A characteristic polynomial for the spin-1/2 XXZ model on a hexagon

The bonds ⟨ij⟩ are 1–2, 1–6, 2–3, 3–4, 4–5, 5–6. H = Σ J [SᵢˣSⱼˣ + SᵢʸSⱼʸ + Δ SᵢᶻSⱼᶻ], in the sector whose total Sᶻ is N below its maximum. Enclose the lowest eigenvalue E₀ for
  (a) N = 3; J = 4; Δ = 4
  (b) N = 3; J = 4; Δ = 3
  (c) N = 3; J = 4; Δ = 2
  (d) N = 3; J = 4; Δ = 1

Bounds are rounded outwards (lower ones down, upper ones up). Percentages come from the rounded numbers as printed.

(a) Turn sites 1, 3 and 5 by π about z, which reverses the sign of the transverse terms (Marshall). No off-diagonal element is positive, so by Perron–Frobenius some ground state is nonnegative and has every symmetry. Up to the site permutations (1 2 3 4 5 6) and (1 3)(4 6), and flipping all spins, the amplitudes (with their weights) are ψ₁ on ↓↓↓↑↑↑ (6), ψ₂ on ↓↓↑↓↑↑ (12), ψ₃ on ↓↑↓↑↓↑ (2). The weight w counts the configurations that share an amplitude. H is symmetric for the squared norm Σ wψ², and ⟨H⟩ = Σ wψ(Hψ)/Σ wψ². On the amplitudes, H acts as
  (Hψ)₁ = 8ψ₁ − 4ψ₂
  (Hψ)₂ = −2ψ₁ − 12ψ₂ − 2ψ₃
  (Hψ)₃ = −12ψ₂ − 24ψ₃
The sums of the principal minors, size by size, are 8 − 12 − 24 = −28; −104 − 192 + 264 = −32; 2304. So q(x) = det(x − H) = x³ + 28x² − 32x − 2304.

Expand about a whole number just below the spectrum: q(−26 + u) = u³ − 50u² + 540u − 120. The roots u are real because H is Hermitian, and positive because the signs alternate. With cₖ the coefficient of uᵏ, Σ 1/u = −c₁/c₀ and Σ 1/u² = (c₁² − 2c₀c₂)/c₀², and each sum exceeds the term of the lowest root. Σ 1/u = 9/2 gives E₀ ≥ −25.7778 (Newton's step), and Σ 1/u² = (540² − 2·120·50)/120² gives E₀ ≥ −26 + 120/√279600 ≥ −25.7731. The quotient of the sums is a weighted mean of the roots, so E₀ ≤ −26 + 540·120/279600 ≤ −25.7682. The trial state ψ = (0, 1, 7) has Hψ = (−4, −26, −180) and ⟨H⟩ = (−312 − 2520)/(12 + 98) = −1416/55 ≤ −25.7454.

Hence −25.7731 ≤ E₀ ≤ −25.7682, a gap of 0.28% of the upper bound's depth below the best unsymmetrized configuration (at −24). Numerically (uncertified) E₀ ≈ −25.77303, so the upper bound has 99% of the slack.

(b) Now
  (Hψ)₁ = 6ψ₁ − 4ψ₂
  (Hψ)₂ = −2ψ₁ − 10ψ₂ − 2ψ₃
  (Hψ)₃ = −12ψ₂ − 18ψ₃
The minors add to 6 − 10 − 18 = −22; −68 − 108 + 156 = −20; 1080. So q(x) = x³ + 22x² − 20x − 1080.

Now q(−21 + u) = u³ − 41u² + 379u − 219. Σ 1/u = 379/219 gives E₀ ≥ −20.4222, and Σ 1/u² = (379² − 2·219·41)/219² gives E₀ ≥ −21 + 219/√125683 ≥ −20.3823. Their quotient gives E₀ ≤ −21 + 379·219/125683 ≤ −20.3396. The trial state ψ = (0, 1, 5) has Hψ = (−4, −20, −102) and ⟨H⟩ = (−240 − 1020)/(12 + 50) = −630/31 ≤ −20.3225.

Hence −20.3823 ≤ E₀ ≤ −20.3396, a gap of 1.8% of the upper bound's depth below the best unsymmetrized configuration (at −18). Numerically E₀ ≈ −20.3814, so the upper bound has 98% of the slack.

(c) Now
  (Hψ)₁ = 4ψ₁ − 4ψ₂
  (Hψ)₂ = −2ψ₁ − 8ψ₂ − 2ψ₃
  (Hψ)₃ = −12ψ₂ − 12ψ₃
The minors add to 4 − 8 − 12 = −16; −40 − 48 + 72 = −16; 384. So q(x) = x³ + 16x² − 16x − 384.

Now q(−16 + u) = u³ − 32u² + 240u − 128. Σ 1/u = 15/8 gives E₀ ≥ −15.4667, and Σ 1/u² = (240² − 2·128·32)/128² gives E₀ ≥ −16 + 128/√49408 ≥ −15.4242. Their quotient gives E₀ ≤ −16 + 240·128/49408 ≤ −15.3782. The trial state ψ = (1, 3, 11) has Hψ = (−8, −48, −168) and ⟨H⟩ = (−48 − 1728 − 3696)/(6 + 108 + 242) = −1368/89 ≤ −15.3707.

Hence −15.4242 ≤ E₀ ≤ −15.3782, a gap of 1.4% of the upper bound's depth below the best unsymmetrized configuration (at −12). Numerically E₀ ≈ −15.4231, so the upper bound has 98% of the slack.

(d) Now
  (Hψ)₁ = 2ψ₁ − 4ψ₂
  (Hψ)₂ = −2ψ₁ − 6ψ₂ − 2ψ₃
  (Hψ)₃ = −12ψ₂ − 6ψ₃
The minors add to 2 − 6 − 6 = −10; −20 − 12 + 12 = −20; 72. So q(x) = x³ + 10x² − 20x − 72 = (x + 2)(x² + 8x − 36). The lowest root is E₀ = −4 − 2√13 ≈ −11.2111.